Casimir bounds for Cu₁₆ as a truncated tetrahedron with capped hexagons

All 16 sites are Cu²⁺ (s = 1/2). H = Σ J Sᵢ·Sⱼ over 42 bonds (model values, cm⁻¹):
J = 10 on the path 1–2–…–16, 1–3, 1–5, 1–6, 1–13, 2–10, 2–12, 2–13, 3–5, 3–10, 4–8, 4–9, 4–10, 5–7, 5–8, 6–13, 6–14, 7–14, 7–15, 8–15, 9–11, 9–15, 10–12, 11–15, 11–16, 12–16, 13–16, 14–16
Bound E₀, the lowest of its 65,536 energies, by splitting H into solvable pieces.

Bounds are rounded outwards (lower ones down, upper ones up). Gaps, the slack and its shares come from the printed numbers.

If H is a sum of pieces, E₀ is at least the sum of their lowest eigenvalues. S(A) sums the spins on the sites A, so S(A)² = Σ s(s+1) + 2Σ Sᵢ·Sⱼ. Two such spins of sizes a and b, coupled to c (written a ⊗ b → c), have S(A)·S(B) = [c(c+1) − a(a+1) − b(b+1)]/2. Images are under the 24 symmetries generated by (2 3)(4 12)(5 13)(7 14)(8 16)(9 11), (1 2)(5 10)(6 12)(7 11)(8 9)(14 16) and (1 4 7)(2 9 14)(3 8 6)(10 15 13)(11 16 12).

Minimizing each bond, E₀ ≥ −42×10×(1/2)×(1/2 + 1) = −315. That would need S₅·S(1,3,4,6,7,8) = −6×0.75 = −4.5, below its minimum −2.

A star is a site with some of its neighbours. A linear program shares the couplings among stars:
  5 S₅·S(1,3,4,6,7,8) ≥ −5×(1/2)×(3 + 1) = −10 [4 images]
  5 S₁·S(2,3,5,6,13) ≥ −5×(1/2)×(5/2 + 1) = −8.75 [12 images]
Pairs in several pieces get their full J: 2×5 = 10 on 1–2, 1–5, 1–6 (and pairs equivalent by symmetry). So E₀ ≥ −4×10 − 12×8.75 = −145. No weights do better: ⟨Sᵢ·Sⱼ⟩ = −0.25 on 1–2; −1/3 on 1–5; −7/12 on 1–6 (and images) obeys all such inequalities at this energy. But it makes S(1,5,6)² = 2.25 + 2×(−2×1/3 − 7/12) = −0.25, below its minimum 0.75.

Adding triangles:
  2.5 S(1,2,3)² ≥ 2.5×(1/2)×(3/2) = 1.875; likewise S(4,8,9)², S(6,7,14)² and S(11,12,16)²
  2.5 S(1,2,13)² ≥ 2.5×(1/2)×(3/2) = 1.875 [12 images]
  2.5 S(1,5,6)² ≥ 2.5×(1/2)×(3/2) = 1.875 [12 images]
Pairs in several pieces get their full J: 2×5 = 10 on 1–2, 1–5, 1–6 (and pairs equivalent by symmetry). Subtract the squares' s(s+1) terms, 210×0.75 = 157.5. So E₀ ≥ 4×1.875 + 12×1.875 + 12×1.875 − 157.5 = −105. Bicliques such as S(1,2)·S(3,13) gain nothing.

S(A)², S(B)² and S(A)·S(B) commute, so mixed pieces are solvable too, bonded or not:
  (57/20) S₅·S(1,3,4,6,7,8) + (3/10) S(1,3,4,6,7,8)² is least at 1/2 ⊗ 2 → 3/2: (57/20)×(−3/2) + (3/10)×6 = −99/40 [4 images]
  (15/4) S₁·S(2,3,5,6,13) + (5/8) S(2,3,5,6,13)² is least at 1/2 ⊗ 3/2 → 1: (15/4)×(−5/4) + (5/8)×(15/4) = −75/32 [12 images]
  −(3/20) S₁·S(4,5,7,8,14) + (1/40) S(4,5,7,8,14)² is least at 1/2 ⊗ 3/2 → 2: −(3/20)×(3/4) + (1/40)×(15/4) = −3/160 [24 images]
  −(3/10) S₁·S(4,5,7,10,12) + (1/20) S(4,5,7,10,12)² is least at 1/2 ⊗ 3/2 → 2: −(3/10)×(3/4) + (1/20)×(15/4) = −3/80 [24 images]
  −(3/10) S(1,2,3)·S(4,8,9) + (1/10) S(1,2,3)² + (1/10) S(4,8,9)² is least at 3/2 ⊗ 3/2 → 3: −(3/10)×(9/4) + (1/10)×(15/4) + (1/10)×(15/4) = 3/40 [6 images]
  −(2/5) S(1,5,6)·S(2,10,12) + (7/40) S(1,5,6)² + (7/40) S(2,10,12)² is least at 1/2 ⊗ 1/2 → 1: −(2/5)×(1/4) + (7/40)×(3/4) + (7/40)×(3/4) = 13/80 [12 images]
  −(3/10) S₅·S(1,2,13,14,15) + (1/20) S(1,2,13,14,15)² is least at 1/2 ⊗ 3/2 → 2: −(3/10)×(3/4) + (1/20)×(15/4) = −3/80 [24 images]
  (1/20) S₁·S₂ ≥ −(1/20)×(1/2)×(1/2 + 1) = −3/80 [12 images]
  −(1/10) S₁·S₄ ≥ −(1/10)×(1/2)×(1/2) = −1/40 [24 images]
  −(1/10) S₅·S₁₀ ≥ −(1/10)×(1/2)×(1/2) = −1/40; likewise S₅·S₁₃, S₅·S₁₅, S₁₀·S₁₃, S₁₀·S₁₅ and S₁₃·S₁₅
Pairs in several pieces get their full J: 2×15/4 + 5/4 + 3/5 + 3×1/5 + 2×1/10 + 5×1/20 − 2/5 = 10 on 1–2; 5/4 + 3/5 + 2×1/10 + 2×1/20 − 1/10 − 3×3/20 − 4×3/10 − 2/5 = 0 on 1–4; 15/4 + 57/20 + 2×5/4 + 2×7/20 + 8×1/10 + 3×1/20 − 3/20 − 2×3/10 = 10 on 1–5; 2×15/4 + 2×3/5 + 4×7/20 + 4×1/20 − 3/10 = 10 on 1–6; 3/5 + 4×1/10 − 2×3/20 − 3/10 − 2/5 = 0 on 1–8; 2×1/10 + 2×1/20 − 3/10 = 0 on 1–9; 2×5/4 + 2×1/20 − 6×3/10 − 2×2/5 = 0 on 1–10; 8×1/10 − 2×2/5 = 0 on 1–15; 2×5/4 + 8×1/10 − 1/10 − 8×3/10 − 2×2/5 = 0 on 5–10 (and pairs equivalent by symmetry). Subtract the squares' s(s+1) terms, (759/10)×(3/4) = 2277/40. So E₀ ≥ −4×99/40 − 12×75/32 − 24×3/160 − 24×3/80 + 6×3/40 + 12×13/80 − 24×3/80 − 12×3/80 − 24×1/40 − 6×1/40 − 2277/40 = −96.

Any state's mean energy bounds E₀ from above. A collinear state with 2, 3, 4, 6, 8, 11, 12, 14 down frustrates 14 bonds and gives −28×2.5 + 14×2.5 = −35. In a coupled state Sᵢ acts as gᵢS(A) (projection theorem), with g = 1 at first. Joining A to B adds the energy K times the product S(A)·S(B), where K = Σ J gᵢgⱼ over the bonds between them:
  Align S(2,5) to 1: g = 1/2.
  Align S(4,15) to 1: g = 1/2.
  Align S(7,13) to 1: g = 1/2.
  Align S(10,16) to 1: g = 1/2.
  S(7,13) with S₁₄, 1 ⊗ 1/2 → 1/2: product (0.75 − 2 − 0.75)/2 = −1, K = 2×10×(1/2) = 10, energy −10; g scales by (2 − 1)/0.75 = 4/3 and −1/3.
  S₁ with S(7,13,14), 1/2 ⊗ 1/2 → 1: product (2 − 0.75 − 0.75)/2 = 0.25, K = 10×(2/3) = 20/3, energy 5/3; g scales by 1/2 and 1/2.
  S(10,16) with S₁₂, 1 ⊗ 1/2 → 1/2: product (0.75 − 2 − 0.75)/2 = −1, K = 2×10×(1/2) = 10, energy −10; g scales by (2 − 1)/0.75 = 4/3 and −1/3.
  S₉ with S(10,12,16), 1/2 ⊗ 1/2 → 1: product (2 − 0.75 − 0.75)/2 = 0.25, K = 10×(2/3) = 20/3, energy 5/3; g scales by 1/2 and 1/2.
  S(9,10,12,16) with S₁₁, 1 ⊗ 1/2 → 1/2: product (0.75 − 2 − 0.75)/2 = −1, K = 10×(1/2) + 2×10×(1/3) + 10×(−1/6) = 10, energy −10; g scales by (2 − 1)/0.75 = 4/3 and −1/3.
  S(1,7,13,14) with S₆, 1 ⊗ 1/2 → 1/2: product (0.75 − 2 − 0.75)/2 = −1, K = 10×(1/2) + 2×10×(1/3) + 10×(−1/6) = 10, energy −10; g scales by (2 − 1)/0.75 = 4/3 and −1/3.
  S₈ with S(9,10,11,12,16), 1/2 ⊗ 1/2 → 1: product (2 − 0.75 − 0.75)/2 = 0.25, K = 10×(2/3) = 20/3, energy 5/3; g scales by 1/2 and 1/2.
  S(1,6,7,13,14) with S₃, 1/2 ⊗ 1/2 → 1: product (2 − 0.75 − 0.75)/2 = 0.25, K = 10×(2/3) = 20/3, energy 5/3; g scales by 1/2 and 1/2.
  S(4,15) with S(8…12,16), 1 ⊗ 1 → 0: product (0 − 2 − 2)/2 = −2, K = 2×10×(1/2)×(1/2) + 2×10×(1/3)×(1/2) + 2×10×(2/9)×(1/2) + 10×(−1/6)×(1/2) = 175/18, energy −175/9.
  S(1,3,6,7,13,14) with S(2,5), 1 ⊗ 1 → 0: product (0 − 2 − 2)/2 = −2, K = 2×10×(1/3)×(1/2) + 2×10×(1/2)×(1/2) + 10×(−1/6)×(1/2) + 2×10×(2/9)×(1/2) = 175/18, energy −175/9.
So E₀ ≤ −4×10 + 4×5/3 − 2×175/9 = −650/9, with S = 0.

method | certified E₀ | relative gap to −80.701
42 bonds | ≥ −315.000 | 290%
+ 540 stars | ≥ −145.000 | 80%
+ 28 triangles | ≥ −105.000 | 30%
+ 42 bicliques | ≥ −105.000 | 30%
148 pieces as above | ≥ −96.000 | 19%
best mixed pieces found on pairs, ≤ 6 connected sites, stars or bicliques (0.2 s) | ≥ −95.051 | 18%
SDP, ⟨O†O⟩ ≥ 0 for O linear in the spins (9 moments, <0.1 s) | ≥ −126.001 | 56%
SDP, O quadratic (269 moments, 0.4 s) | ≥ −87.440 | 8.4%
collinear | ≤ −35.000 | 57%
coupled | ≤ −72.222 | 11%
matrix-product state (70 multiplets kept, S = 0, 2 s) | ≤ −80.701 | 0

Uncertified ⟨Sᵢ·Sⱼ⟩, averaged over images, in the matrix-product state (coupled state in brackets): −0.212 (−0.222) on 1–2, −0.173 (−0.148) on 1–5, −0.229 (−0.167) on 1–6. The last split's slack, −80.701 + 96 = 15.299, divides among its pieces by how far their means in that state (from unrounded correlations) exceed their minima:
piece | mean | minimum | share with images
−0.3 S₁·S(4,5,7,10,12) + 0.05 S(4,5,7,10,12)² | 0.094 | −0.0375 | 21%
3.75 S₁·S(2,3,5,6,13) + 0.625 S(2,3,5,6,13)² | −2.11 | −75/32 | 18%
−0.3 S₅·S(1,2,13,14,15) + 0.05 S(1,2,13,14,15)² | 0.073 | −0.0375 | 17%
−0.4 S(1,5,6)·S(2,10,12) + 0.175 S(1,5,6)² + 0.175 S(2,10,12)² | 0.36 | 0.1625 | 15%
2.85 S₅·S(1,3,4,6,7,8) + 0.3 S(1,3,4,6,7,8)² | −2.12 | −2.475 | 9%
−0.15 S₁·S(4,5,7,8,14) + 0.025 S(4,5,7,8,14)² | 0.036 | −3/160 | 9%
−0.3 S(1,2,3)·S(4,8,9) + 0.1 S(1,2,3)² + 0.1 S(4,8,9)² | 0.20 | 0.075 | 5%
−0.1 S₁·S₄ | −0.007 | −0.025 | 3%
0.05 S₁·S₂ | −0.011 | −0.0375 | 2%
−0.1 S₅·S₁₀ | −0.007 | −0.025 | 1%